Error bounds on the kinetic energy of HBF⁻

HBF⁻ lies in the yz plane, with z pointing from B to F and H on the +y side. It has B–H = 1.32 Å, B–F = 1.39 Å and ∠HBF = 102°. Ĥ is the Coulomb Hamiltonian of 8 electrons (8 more are frozen) in 8 orbitals: 5a′² 1a″² 6a′² 7a′² of Hartree–Fock (RHF) in aug-cc-pVDZ, and the span of their 4 most occupied MP2 natural virtuals. Its rounded integrals define a finite-basis problem, not the continuum one. Energies are in mEh, with totals counted from E(RHF) = −124.660 Eh. The Fock levels are 5a′ −454 (88% on F), 1a″ −433 (94% on F), 6a′ −293 (46% on H), 7a′ −33 (83% on B), 8a′ 466, 2a″ 617, 9a′ 633 (67% on B) and 10a′ 1361. Percentages are uncertified weights of orbitals on atoms and, below, of vectors in excitations i → a of the RHF determinant (only the largest are listed).

ψ is the lowest of 924 ¹A′ states (in Cs), and A is the kinetic energy, ½Σp² over the 8 active electrons (in Eh). Operators are projected on these states. Enclose ⟨A⟩ in ψ from the means E, a and standard deviations σ, Δ of Ĥ, A in trial states φ: the normalized Møller–Plesset wavefunctions through a given order. A sharp floor under the second level may be used. Bounds are rounded outwards. Widths are taken from the printed bounds; other table entries, intermediate steps and diagnostics use unrounded values.

As an exception, ratios quoted in the text come from the printed numbers. Bounds on sin θ and the margin after ± are rounded up, and the worst-case cos θ down.

The one-electron matrix of A has the rounded eigenvalues 0.17, 0.65, 0.72, 0.91, 1.35, 1.45, 4.45, 6.24. Filling the unrounded ones from either end with 4 pairs gives A₋ = 4.8 ≤ A ≤ A₊ = 27. Shell by shell, RHF gives 2×2.832 (5a′) + 2×2.896 (1a″) + 2×1.127 (6a′) + 2×0.765 (7a′) ≈ 15.24. The determinant's Δ² = 2×2.54² (5a′ → 10a′) + 2×1.87² (1a″ → 2a″) + 2×0.609² (6a′ → 10a′) + 2×0.609² (7a′ → 8a′) + 2×0.549² (7a′ → 10a′) + … ≈ 4.73², and its σ² = 328² is 28% 5a′ 1a″ → 2a″ 10a′, 19% 5a′² → 10a′² and 9.9% 1a″² → 2a″². The second ¹A′ level (90% 7a′ → 8a′), rounded down, is β = 276. A verified Cholesky factorization of Ĥ − β plus a rank-one term proves that only ψ lies below it (this step needs the whole matrix, and is not timed below).

Write ψ = φ cos θ + χ sin θ, with χ ⊥ φ. Any admixture of levels above β adds to the spread of φ's energy, so (Temple, Eckart) tan θ ≤ σ/(β − E), which for order 1 is 100.5/(276 + 56.6): at worst, sin θ = 0.290 and cos θ = 0.9570. If B ⪰ 0 has mean b in φ, Cauchy–Schwarz gives ⟨B⟩ ≥ ⟨ψ|B|φ⟩²/b ≥ (b cos θ − Δ sin θ)²/b for a positive bracket (Weinhold). Here a = 15.25 and Δ = 4.232. For B = A − 4.8 the bracket is 10.45×0.9570 − 4.232×0.290 = 8.77, so ⟨A⟩ ≥ 4.8 + 8.77²/10.45 ≈ 12.1. For B = 27 − A the bracket is 11.75×0.9570 − 4.232×0.290 = 10.02, so ⟨A⟩ ≤ 27 − 10.02²/11.75 ≈ 18.5. Without Δ, the bound a ± (A₊ − A₋) sin θ = 15.25 ± 6.42 is 2.0 times as wide.

The same steps for each trial state, with the milliseconds taken to find it, give:
φ | dimension | ms | E | σ | a | Δ | sin θ ≤ | lower | upper
RHF | 1 | <0.1 | 0.0 | 328 | 15.24 | 4.73 | 0.766 | 5.7 | 25.7
order 1 | 87 | 0.9 | −56.6 | 100 | 15.25 | 4.23 | 0.290 | 12.1 | 18.5
order 2 | 625 | 2 | −62.0 | 35.7 | 15.13 | 4.17 | 0.106 | 14.1 | 16.2
order 3 | 913 | 2 | −62.7 | 15.2 | 15.13 | 4.15 | 0.0448 | 14.73 | 15.52
order 4 | 924 | 3 | −62.8 | 6.54 | 15.12 | 4.14 | 0.0193 | 14.95 | 15.29
order 6 | 924 | 4 | −62.9 | 1.28 | 15.116 | 4.14 | 0.00378 | 15.084 | 15.148
order 8 | 924 | 6 | −62.9 | 0.285 | 15.116 | 4.14 | 0.000842 | 15.109 | 15.124

The RHF value, 15.2394, is first excluded by order 6, and order 8 proves that correlation in this space lowers ⟨A⟩ by 0.115 to 0.131 Eh. The width at order 8 is 12% of 0.123, the distance from RHF's 15.239 to the uncertified true 15.116.

Diagonalization (uncertified) gives E₀ = −62.86 and ⟨A⟩ = 15.1164, and locates the slack. For some of the trial states, the table compares the bound on sin θ that an exact E₀ would allow with the true value, and then shows what the error χ is made of and how much it changes ⟨A⟩:
φ | E − E₀ | Eckart's √((E − E₀)/(β − E₀)) | true sin θ | χ | unsigned cosine of χ and (A − a)φ | linear term, sin 2θ ⟨χ, Aφ⟩ | ⟨A⟩ − a
order 1 | 6.3 | 0.14 | 0.082 | 67% doubles | 0.21 | −0.15 | −0.14
order 2 | 0.90 | 0.052 | 0.033 | 62% doubles | 0.052 | −0.014 | −0.013
order 3 | 0.16 | 0.022 | 0.014 | 55% doubles | 0.078 | −0.0090 | −0.0088
order 4 | 0.029 | 0.0094 | 0.0060 | 54% doubles | 0.020 | −0.00099 | −0.00095
order 6 | 0.0010 | 0.0018 | 0.0011 | 54% doubles | 0.012 | 0.00011 | 0.00011

At order 2, the bound on sin θ is 3.2 times the truth: it allows for an error only 339 above E₀, while the root-mean-square excitation is 1090. For order 2, (A − a)φ is 95% singles and χ mainly doubles, and taking the two as parallel overstates the linear term 19-fold.

With order 8's sin θ ≤ 0.000842, other observables are bounded too:
observable | range | RHF | a | Δ | lower | upper
inverse-distance sum at F, Σ1/r over the active electrons, with r measured from the F nucleus (in a₀⁻¹) | [2.29, 8.07] | 6.0573 | 6.0126 | 0.911 | 6.0110 | 6.0142
dipole moment μ_y, Σqy over all charges q, about the centre of nuclear charge (in D) | [−10.7, 23.3] | 2.241 | 2.480 | 5.12 | 2.471 | 2.489

Varying ∠HBF, with new orbitals, order 8 gives:
∠HBF | β − E | σ | sin θ ≤ | range | a | Δ | lower | upper
90° | 355 | 0.273 | 0.000769 | [5.1, 27] | 15.259 | 4.15 | 15.252 | 15.266
102° | 339 | 0.285 | 0.000842 | [4.8, 27] | 15.116 | 4.14 | 15.109 | 15.124
120° | 306 | 0.339 | 0.00111 | [4.6, 26.7] | 14.937 | 4.06 | 14.927 | 14.946
140° | 263 | 0.413 | 0.00157 | [4.4, 25.7] | 14.769 | 3.82 | 14.757 | 14.782
160° | 222 | 0.495 | 0.00223 | [4.5, 22.9] | 14.641 | 3.26 | 14.626 | 14.656

So ⟨A⟩ falls at each step from 90° to 160°.